Three-index conditions on a few orbitals: formyl fluoride (CHOF) with C–O at 1.7 Å, (8e, 8o)

The model geometry is planar Cs, with these bond lengths in Å: C–F 1.33; C–O 1.18; C–H 1.11. Angles: O–C–F 123°, H–C–F 110°. From there C–O is set to 1.7 Å, the pieces moving rigidly. H is the Coulomb Hamiltonian of 8 electrons in the 8 natural orbitals of a ¹A′ CASSCF/cc-pVDZ solution, with 8 inner orbitals (7 a′, 1 a″) kept full. This finite model is defined by its integrals in double precision, and its lower bounds say nothing about the continuum.

Orbitals (Cs labels; main atomic weights):
1 (a′): σ(C–F, C–H); C 2s 37%, F 2p 33%
2 (a′): σ(C–F, C–H); F 2p 36%, C 2p 36%
3 (a′): σ(C–O); O 2p 57%, C 2p 29%
4 (a″): π(C–O); O 2p 66%, C 2p 33%
5 (a″): π*(C–O); C 2p 61%, O 2p 35%
6 (a′): σ*(C–O); O 2p 41%, C 2p 26%, C 2s 24%
7 (a′): σ*(C–F); C 2p 38%, F 2p 19%, C 2s 18%
8 (a′): σ*(C–H); H 1s 44%, C 2p 40%

The determinant Φ with occupations |22220000⟩ lies at −212.5206 hartree. E is H's lowest singlet eigenvalue, in millihartree (mEh) from there, and −E will be called the correlation energy. On which orbitals must T1 and T2′ be imposed to mend the DQG lower bound?

Energy bounds are rounded outwards (lower ones down, upper ones up). The gaps and percentages that follow come from the printed numbers.

⟨H⟩ is linear in the one- and two-electron density matrices (the moments), so its minimum under conditions that every state obeys is a lower bound, here certified in interval arithmetic. The minimizing moments are called the optimum. With annihilators a, occupations n = a†a and their total N, ⟨B†B⟩ ≥ 0 for any linear combination B of monomials aa (D), a†a† (Q) or a†a (G). For aaa (T1) or a†aa (T2), the three-electron terms cancel in ⟨B†B + BB†⟩ ≥ 0. T2′ is ⟨B†B + CC†⟩ ≥ 0, where C is of type a†aa and B adds single annihilators to it. The moments are spin-invariant, and obey the sum rules ⟨X(N − 8)⟩ = ⟨XS_z⟩ = 0 for X = 1 or a†a.

Full CI (924 ¹A′ functions) gives a state Ψ with the leading weights |22220000⟩ 0.826, |22202000⟩ 0.079, |22111100⟩ 0.037, |22020200⟩ 0.020, |22002200⟩ 0.0074, |11220011⟩ 0.0031 and occupations 1.980, 1.975, 1.897, 1.775, 0.225, 0.105, 0.022, 0.020. Ψ proves E ≤ −205.38 and is numerically exact, so a lower bound's gap to that is its own slack. DQG gives E ≥ −230.5 in 0.2 s, a gap of 25.12 mEh, or 12% of the correlation energy.

Restricted to k orbitals, T1 and T2′ are matrices with one row for each operator, or k(2k² − k + 1) spin-adapted rows. The DQG optimum, with (uncertified) occupations 1.971, 1.970, 1.883, 1.765, 0.232, 0.124, 0.028, 0.027, violates them by over 10⁻⁵ on 7 of the 28 pairs, 52 of the 56 triples and 70 of the 70 quadruples of orbitals. An eigenvalue is the least value of a condition's mean square over B with coefficients of norm 1. Each line below adds the conditions on one of the most violated sets to DQG, or on all sets of a size at once, as separate matrices.
orbitals | rows | lowest eigenvalue | E ≥ | DQG gap closed
{3,5} | 14 | −0.011 | −230.3 | 0.8%
{4,5} | 14 | −0.0027 | −230.4 | 0.4%
{3,4,5} | 48 | −0.012 | −230.1 | 1.6%
{1,3,5} | 48 | −0.012 | −230.1 | 1.6%
{3,5,7} | 48 | −0.012 | −230.2 | 1.2%
{3,4,5,6} | 116 | −0.028 | −227.1 | 14%
{1,3,4,5} | 116 | −0.014 | −229.1 | 5.6%
{3,4,5,7} | 116 | −0.014 | −230.0 | 2.0%
{3,4,5,8} | 116 | −0.013 | −230.0 | 2.0%
all pairs | 392 | – | −230.2 | 1.2%
all triples | 2688 | – | −228.0 | 10%
all quadruples | 8120 | – | −223.08 | 30%

Now grow the best of those quadruples, 3 [σ(C–O)], 4 [π(C–O)], 5 [π*(C–O)] and 6 [σ*(C–O)], by adding each time the orbital that exposes the lowest eigenvalue. The DQG optimum violates T1 on the set. Take B₁ = a₆↑a₄↓a₄↑ and B₂ = a₅↓a₄↑a₃↑ (braces are anticommutators).
rounded mean of | Ψ | DQG
{B₁†, B₁} = n₄↑n₄↓n₆↑ + (1−n₄↑)(1−n₄↓)(1−n₆↑) = 1 − n₄↑ − n₄↓ − n₆↑ + n₄↑n₄↓ + n₄↑n₆↑ + n₄↓n₆↑ | 0.104 | 0.108
{B₂†, B₂} = n₃↑n₄↑n₅↓ + (1−n₃↑)(1−n₄↑)(1−n₅↓) | 0.006 | −0.002
{B₁†, B₂} = −[n₄↑ + (1−n₄↑)]a†₄↓a†₆↑a₅↓a₃↑ = −a†₄↓a†₆↑a₅↓a₃↑ | −0.020 | −0.030
The last column's −0.002 for B₂ is already impossible, and the cross term makes it worse. For B = B₁ + 3B₂, ⟨B†B + BB†⟩ = 0.108 − 9×0.002 − 6×0.030 = −0.090, against 0.038 in Ψ.
The DQG optimum violates T2′ on the set. Take B₁ = a†₄↓a₅↑a₃↑ and B₂ = a†₅↓a₆↑a₅↑.
rounded mean of | Ψ | DQG
{B₁†, B₁} = n₃↑(1−n₄↓)n₅↑ + (1−n₃↑)n₄↓(1−n₅↑) = n₄↓ − n₃↑n₄↓ + n₃↑n₅↑ − n₄↓n₅↑ | 0.105 | 0.117
{B₂†, B₂} = n₅↑(1−n₅↓)n₆↑ + (1−n₅↑)n₅↓(1−n₆↑) | 0.006 | 0.000
{B₁†, B₂} = −[n₅↑ + (1−n₅↑)]a†₃↑a†₅↓a₆↑a₄↓ = −a†₃↑a†₅↓a₆↑a₄↓ | −0.020 | −0.030
In the last column B₂ has a mean square of about zero, which by Cauchy–Schwarz leaves no room for such a cross term. For B = B₁ + 3B₂, ⟨B†B + BB†⟩ = 0.117 + 9×0.000 − 6×0.030 = −0.063, against 0.039 in Ψ. With 116 rows on {3,4,5,6} (0.3 s), E ≥ −227.1: 14% of the DQG gap is closed.

Adding orbital 1, 2, 7 or 8 would expose an eigenvalue of −0.012, −0.0052, −0.0095 or −0.0049, so 1 [σ(C–F, C–H)] is next. The previous optimum violates T1 on the enlarged set. Take B₁ = a₅↑a₄↑a₁↑ and B₂ = a₅↑a₄↑a₃↑.
rounded mean of | Ψ | optimum
{B₁†, B₁} = n₁↑n₄↑n₅↑ + (1−n₁↑)(1−n₄↑)(1−n₅↑) = 1 − n₁↑ − n₄↑ − n₅↑ + n₁↑n₄↑ + n₁↑n₅↑ + n₄↑n₅↑ | 0.0054 | 0.0019
{B₂†, B₂} = n₃↑n₄↑n₅↑ + (1−n₃↑)(1−n₄↑)(1−n₅↑) | 0.0014 | 0.0014
{B₁†, B₂} = [n₄↑n₅↑ − (1−n₄↑)(1−n₅↑)]a†₁↑a₃↑ = −(1 − n₄↑ − n₅↑)a†₁↑a₃↑ | −0.0015 | −0.0033
In the last column the cross term's size exceeds the Cauchy–Schwarz limit √(0.0019×0.0014) = 0.0016. For B = B₁ + B₂, ⟨B†B + BB†⟩ = 0.0019 + 0.0014 − 2×0.0033 = −0.0033, against 0.0038 in Ψ.
The previous optimum violates T2′ on the enlarged set. Take B₁ = a†₄↓a₃↑a₁↑, B₂ = a†₃↓a₄↑a₃↑ and B₃ = a†₅↓a₆↑a₃↑.
rounded mean of | Ψ | optimum
{B₁†, B₁} = n₁↑n₃↑(1−n₄↓) + (1−n₁↑)(1−n₃↑)n₄↓ = n₄↓ + n₁↑n₃↑ − n₁↑n₄↓ − n₃↑n₄↓ | 0.0851 | 0.0910
{B₂†, B₂} = n₃↑(1−n₃↓)n₄↑ + (1−n₃↑)n₃↓(1−n₄↑) | 0.0068 | 0.0084
{B₃†, B₃} = n₃↑(1−n₅↓)n₆↑ + (1−n₃↑)n₅↓(1−n₆↑) | 0.0037 | 0.0017
{B₁†, B₂} = [n₃↑ + (1−n₃↑)]a†₁↑a†₃↓a₄↓a₄↑ = a†₁↑a†₃↓a₄↓a₄↑ | 0.0034 | 0.0075
{B₁†, B₃} = −[n₃↑ + (1−n₃↑)]a†₁↑a†₅↓a₆↑a₄↓ = −a†₁↑a†₅↓a₆↑a₄↓ | 0.0034 | 0.0106
{B₂†, B₃} = [n₃↑ + (1−n₃↑)]a†₄↑a†₅↓a₆↑a₃↓ = a†₄↑a†₅↓a₆↑a₃↓ | −0.0025 | −0.0031
For B = B₁ − 2B₂ − 5B₃, the last column gives ⟨B†B + BB†⟩ = 0.0910 + 4×0.0084 + 25×0.0017 − 4×0.0075 − 10×0.0106 − 20×0.0031 = −0.0309, against 0.1072 in Ψ. With 230 rows on {1,3,4,5,6} (0.3 s), E ≥ −223.60: 27% of the DQG gap is closed.

Adding orbital 2, 7 or 8 would expose an eigenvalue of −0.0092, −0.014 or −0.0068, so 7 [σ*(C–F)] is next. The previous optimum violates T1 on the enlarged set. Take B₁ = a₆↑a₄↓a₄↑, B₂ = a₅↓a₄↑a₃↑ and B₃ = a₇↓a₆↑a₃↑.
rounded mean of | Ψ | optimum
{B₁†, B₁} = n₄↑n₄↓n₆↑ + (1−n₄↑)(1−n₄↓)(1−n₆↑) = 1 − n₄↑ − n₄↓ − n₆↑ + n₄↑n₄↓ + n₄↑n₆↑ + n₄↓n₆↑ | 0.1044 | 0.1068
{B₂†, B₂} = n₃↑n₄↑n₅↓ + (1−n₃↑)(1−n₄↑)(1−n₅↓) | 0.0058 | 0.0078
{B₃†, B₃} = n₃↑n₆↑n₇↓ + (1−n₃↑)(1−n₆↑)(1−n₇↓) | 0.0064 | 0.0053
{B₁†, B₂} = −[n₄↑ + (1−n₄↑)]a†₄↓a†₆↑a₅↓a₃↑ = −a†₄↓a†₆↑a₅↓a₃↑ | −0.0199 | −0.0225
{B₁†, B₃} = −[n₆↑ + (1−n₆↑)]a†₄↑a†₄↓a₇↓a₃↑ = −a†₄↑a†₄↓a₇↓a₃↑ | 0.0001 | −0.0020
{B₂†, B₃} = [n₃↑ + (1−n₃↑)]a†₄↑a†₅↓a₇↓a₆↑ = a†₄↑a†₅↓a₇↓a₆↑ | 0.0000 | −0.0048
For B = B₁ + 4B₂ + 3B₃, the last column gives ⟨B†B + BB†⟩ = 0.1068 + 16×0.0078 + 9×0.0053 − 8×0.0225 − 6×0.0020 − 24×0.0048 = −0.0279, against 0.0962 in Ψ.
The previous optimum violates T2′ on the enlarged set. Take B₁ = a†₅↓a₇↑a₄↑, B₂ = a†₇↓a₇↑a₁↑ and B₃ = a†₆↓a₇↑a₁↑.
rounded mean of | Ψ | optimum
{B₁†, B₁} = n₄↑(1−n₅↓)n₇↑ + (1−n₄↑)n₅↓(1−n₇↑) = n₅↓ − n₄↑n₅↓ + n₄↑n₇↑ − n₅↓n₇↑ | 0.1035 | 0.0955
{B₂†, B₂} = n₁↑n₇↑(1−n₇↓) + (1−n₁↑)(1−n₇↑)n₇↓ | 0.0032 | 0.0022
{B₃†, B₃} = n₁↑(1−n₆↓)n₇↑ + (1−n₁↑)n₆↓(1−n₇↑) | 0.0058 | 0.0020
{B₁†, B₂} = −[n₇↑ + (1−n₇↑)]a†₄↑a†₇↓a₅↓a₁↑ = −a†₄↑a†₇↓a₅↓a₁↑ | 0.0056 | 0.0117
{B₁†, B₃} = −[n₇↑ + (1−n₇↑)]a†₄↑a†₆↓a₅↓a₁↑ = −a†₄↑a†₆↓a₅↓a₁↑ | −0.0052 | −0.0060
{B₂†, B₃} = −[n₁↑n₇↑ − (1−n₁↑)(1−n₇↑)]a†₆↓a₇↓ = (1 − n₁↑ − n₇↑)a†₆↓a₇↓ | 0.0005 | 0.0021
For B = B₁ − 4B₂ + 3B₃, the last column gives ⟨B†B + BB†⟩ = 0.0955 + 16×0.0022 + 9×0.0020 − 8×0.0117 − 6×0.0060 − 24×0.0021 = −0.0313, against 0.1189 in Ψ. With 402 rows on {1,3,4,5,6,7} (0.6 s), E ≥ −220.20: 41% of the DQG gap is closed.

Adding orbital 2 or 8 would expose an eigenvalue of −0.0092 or −0.0096, so 8 [σ*(C–H)] is next. With 644 rows on {1,3,4,5,6,7,8} (1.7 s), E ≥ −215.89: 58% of the DQG gap is closed.

Orbital 2 [σ(C–F, C–H)] comes last. With 968 rows on {1,2,3,4,5,6,7,8} (3.8 s), E ≥ −207.65: 91% of the DQG gap is closed, and 2.27 mEh (1.1% of the correlation energy) is left.

Leaving one orbital out loses part of the full gain, from DQG to T1 and T2′ on all orbitals:
orbital | occupation in Ψ | E ≥ | share of the full gain lost
1 [σ(C–F, C–H)] | 1.980 | −221.17 | 59%
2 [σ(C–F, C–H)] | 1.975 | −215.89 | 36%
3 [σ(C–O)] | 1.897 | −219.41 | 51%
4 [π(C–O)] | 1.775 | −217.08 | 41%
5 [π*(C–O)] | 0.225 | −216.97 | 41%
6 [σ*(C–O)] | 0.105 | −220.54 | 56%
7 [σ*(C–F)] | 0.022 | −217.50 | 43%
8 [σ*(C–H)] | 0.020 | −215.52 | 34%

So 7 of the 8 orbitals, with 67% of the rows, bring 64% of what all 8 gain.